A particle in a wavy disc with the harmonics 1 and 3

A hard wall follows (ρ cos t, ρ sin t), with ρ = 1 + 0.15 cos t − 0.05 cos 3t. Bound the lowest eigenvalue λ of the continuum −∇² inside.

Bounds, including those on the sums u and v, are rounded outwards (lower ones down, upper ones up). Percentages come from the printed bounds.

The area is 1.0125π, so Faber–Krahn gives λ ≥ 5.711. In polar coordinates, these two sums solve −∇²ψ = k²ψ exactly, for k = 2.37 and 2.42:

u = J₀(2.37r) + 0.35 J₁(2.37r) cos θ + 0.03 J₂(2.37r) cos 2θ − 0.3 J₃(2.37r) cos 3θ
v = J₀(2.42r) + 0.38 J₁(2.42r) cos θ + 0.05 J₂(2.42r) cos 2θ − 0.29 J₃(2.42r) cos 3θ

Along the part of the wall that symmetry doesn't repeat, with each term rounded to three decimals and left out if that gives zero:

t | r | u on the wall | v on the wall
0° | 1.100 | −0.100 + 0.164 + 0.014 − 0.071 = 0.007 | −0.125 + 0.172 + 0.023 − 0.072 = −0.002
15° | 1.110 | −0.111 + 0.156 + 0.012 − 0.051 = 0.006 | −0.136 + 0.164 + 0.020 − 0.052 = −0.004
30° | 1.130 | −0.133 + 0.136 + 0.007 = 0.010 | −0.157 + 0.142 + 0.012 = −0.003
45° | 1.141 | −0.145 + 0.109 + 0.054 = 0.018 | −0.169 + 0.113 + 0.054 = −0.002
60° | 1.125 | −0.127 + 0.079 − 0.007 + 0.074 = 0.019 | −0.152 + 0.083 − 0.012 + 0.075 = −0.006
75° | 1.074 | −0.071 + 0.044 − 0.012 + 0.048 = 0.009 | −0.097 + 0.046 − 0.020 + 0.048 = −0.023
90° | 1.000 | 0.018 − 0.013 = 0.005 | −0.008 − 0.022 = −0.030
105° | 0.926 | 0.114 − 0.050 − 0.010 − 0.034 = 0.020 | 0.088 − 0.054 − 0.017 − 0.035 = −0.018
120° | 0.875 | 0.182 − 0.100 − 0.006 − 0.042 = 0.034 | 0.157 − 0.108 − 0.009 − 0.043 = −0.003
135° | 0.859 | 0.204 − 0.142 − 0.029 = 0.033 | 0.179 − 0.153 − 0.029 = −0.003
150° | 0.870 | 0.188 − 0.173 + 0.005 = 0.020 | 0.163 − 0.187 + 0.009 = −0.015
165° | 0.890 | 0.161 − 0.192 + 0.010 + 0.031 = 0.010 | 0.136 − 0.206 + 0.017 + 0.032 = −0.021
180° | 0.900 | 0.148 − 0.198 + 0.011 + 0.045 = 0.006 | 0.123 − 0.212 + 0.020 + 0.046 = −0.023

A fine grid with a bound on the second derivative proves u ≥ 0.0047 and v ≤ −0.0010 on the whole wall. As v(0) = 1, a nodal domain of v lies inside, so λ ≤ 2.42² = 5.8564. If u were negative somewhere inside, that nodal domain would have the level 2.37², and so by Faber–Krahn an area of at least 1.029π. The area 1.0125π is too small. So u is positive, and by Barta λ ≥ 2.37² = 5.6169, which falls short of the first bound. Linear programs for the coefficients, which must leave a margin for the gaps in the grid, give:

highest order | lower | upper | gap/upper | time
0 | 4.43 | 7.85 | 44% | 0.2 s
1 | 5.20 | 6.31 | 18% | 0.3 s
2 | 5.20 | 6.31 | 18% | 0.3 s
4 | 5.710 | 5.805 | 1.6% | 0.3 s
7 | 5.746 | 5.768 | 0.38% | 0.5 s
11 | 5.7558 | 5.7580 | 0.038% | 0.8 s

The best lower bound, 5.7558, beats Faber–Krahn by 0.78%.